The scattering length of the finite-range potential r⁴(1 − r²) in the s wave, bounded by its Born series

In the continuum in three dimensions, H = −∇² + g v(r) (ħ = 1, mass ½), with v(r) = r⁴(1 − r²) for r < 1 and v = 0 beyond. At zero energy and ℓ = 0 the radial function R approaches 1 − a/r. How tightly do N Born terms confine a at g = 300 and g = −24, and what changes with ℓ = 1?

Bounds are rounded outwards (lower ones down, upper ones up), as is the limit on the eigenvalues x, but coefficients in formulas go to the nearest. Percentages, except shares of μ, come from the printed numbers.

Expand R = Σ(−g)ⁿfₙ from the free solution f₀ = 1. Later orders are bounded and solve −fₙ₊₁″ − 2fₙ₊₁′/r = v fₙ with fₙ₊₁′(1) = −fₙ₊₁(1). Then a = m₀g − m₁g² + m₂g³ − …, with mₙ = fₙ₊₁(1).

v f₀ = r⁴ − r⁶
f₁ = 1/24 − r⁶/42 + r⁸/72
m₀ = 2/63 ≈ 0.03174603
v f₁ = r⁴/24 − r⁶/24 − r¹⁰/42 + 19r¹²/504 − r¹⁴/72
f₂ = 89/56448 − r⁶/1008 + r⁸/1728 + r¹²/6552 − 19r¹⁴/105840 + r¹⁶/19584
m₁ = 248/208845 ≈ 0.001187484
m₂ ≈ 0.00004461624, m₃ ≈ 1.676683×10⁻⁶, m₄ ≈ 6.301066×10⁻⁸, m₅ ≈ 2.367976×10⁻⁹

These are moments of a positive measure μ on the eigenvalues x of the Birman–Schwinger kernel K = √v (−∇²)⁻¹ √v, and a = ∫ g dμ/(1 + gx). Here Tr K = 1/24 ≈ 0.041667 and Tr K² = 5/3528 ≈ 0.0014172, which exceeds each x², so 0 < x < 1/26. For g > −26, Jensen's inequality for dμ shows that (2g/63)/(1 + 124g/3315) is below a for repulsion and above it for attraction. For x dμ it gives a ≤ 2g/63 − (248g²/208845)/(1 + 0.0375721g). For (1 − 26x)dμ, whose mean is (m₁ − 26m₂)/(m₀ − 26m₁) ≈ 0.0315119, it gives a ≥ 0.00482291g/(1 + 0.0315119g) + 0.0269231g/(1 + g/26). With m₀m₂ − m₁² ≈ 6.2714×10⁻⁹, m₀m₃ − m₁m₂ ≈ 2.4699×10⁻¹⁰ and m₁m₃ − m₂² ≈ 4.2506×10⁻¹³, the two-point Gauss rule sharpens the first formula to (2g/63 + 0.0000628036g²)/(1 + 0.0393840g + 0.0000677774g²). Decimals are shown rounded, while these formulas, the Born sums and the bounds use unrounded ones. The tables use such rules for N moments, fixing nodes at the ends of the range as needed (Radau, Lobatto), and gaps are relative to a as found by direct integration.

At g = 300 the series diverges, its radius being below m₀/m₁ ≈ 26.73:
N | Born sum | lower | upper | gap
1 | 9.524 | 0.759 | 9.53 | 1090%
2 | −97.35 | 0.779 | 1.001 | 28%
3 | 1107 | 0.782 | 0.815 | 4.1%
4 | −12470 | 0.80232 | 0.814 | 1.5%
5 | 140600 | 0.80236 | 0.802768 | 0.051%
6 | −1586000 | 0.8027075 | 0.802762 | 0.0068%
Direct integration (uncertified) gives 0.8027093, so the upper bound has 97% of the slack at N = 4. The hard sphere's a ≤ 1 beats the upper bound up to N = 2.

At g = −24 the sector has no bound state, since 24 < 26:
N | Born sum | lower | upper | gap
1 | −0.7619 | −9.91 | −0.76 | 118%
2 | −1.446 | −9.66 | −7.45 | 29%
3 | −2.063 | −8.88 | −7.722 | 15%
4 | −2.619 | −7.87 | −7.735117 | 1.7%
5 | −3.121 | −7.73591 | −7.73517834 | 0.0095%
Direct integration (uncertified) gives −7.73517915, so the four-term sum misses by 66% and the Gauss rule by 0.00080%.

With ℓ = 1, R approaches r − a/r², R/r = Σ(−g)ⁿfₙ, f₀ = 1 and −fₙ₊₁″ − 4fₙ₊₁′/r = v fₙ with fₙ₊₁′(1) = −3fₙ₊₁(1):
v f₀ = r⁴ − r⁶
f₁ = 1/72 − r⁶/54 + r⁸/88
m₀ = 2/297 ≈ 0.006734007
v f₁ = r⁴/72 − r⁶/72 − r¹⁰/54 + 71r¹²/2376 − r¹⁴/88
f₂ = 367/2395008 − r⁶/3888 + r⁸/6336 + r¹²/9720 − 71r¹⁴/565488 + r¹⁶/26752
m₁ = 296/4316895 ≈ 0.00006856780
m₂ ≈ 7.185704×10⁻⁷, m₃ ≈ 7.556855×10⁻⁹
Now Tr K = 1/72 ≈ 0.013889, so 0 < x < 1/72. For g > −72, 0.00551784g/(1 + 0.00936537g) + 0.00121617g/(1 + g/72) ≤ a ≤ 2g/297 − (296g²/4316895)/(1 + 18541g/1769229). At g = 300 that is 0.505 ≤ a ≤ 0.5311, around the integrated 0.52228, a gap of 5.0% instead of 4.1%. The Gauss rule (2g/297 + 0.0000107369g²)/(1 + 0.0117768g + 0.0000132069g²) gives a ≥ 0.52196. Numerically, the largest x is 1/95.04 instead of 1/26.61, and its share of μ 96% instead of 99.5%.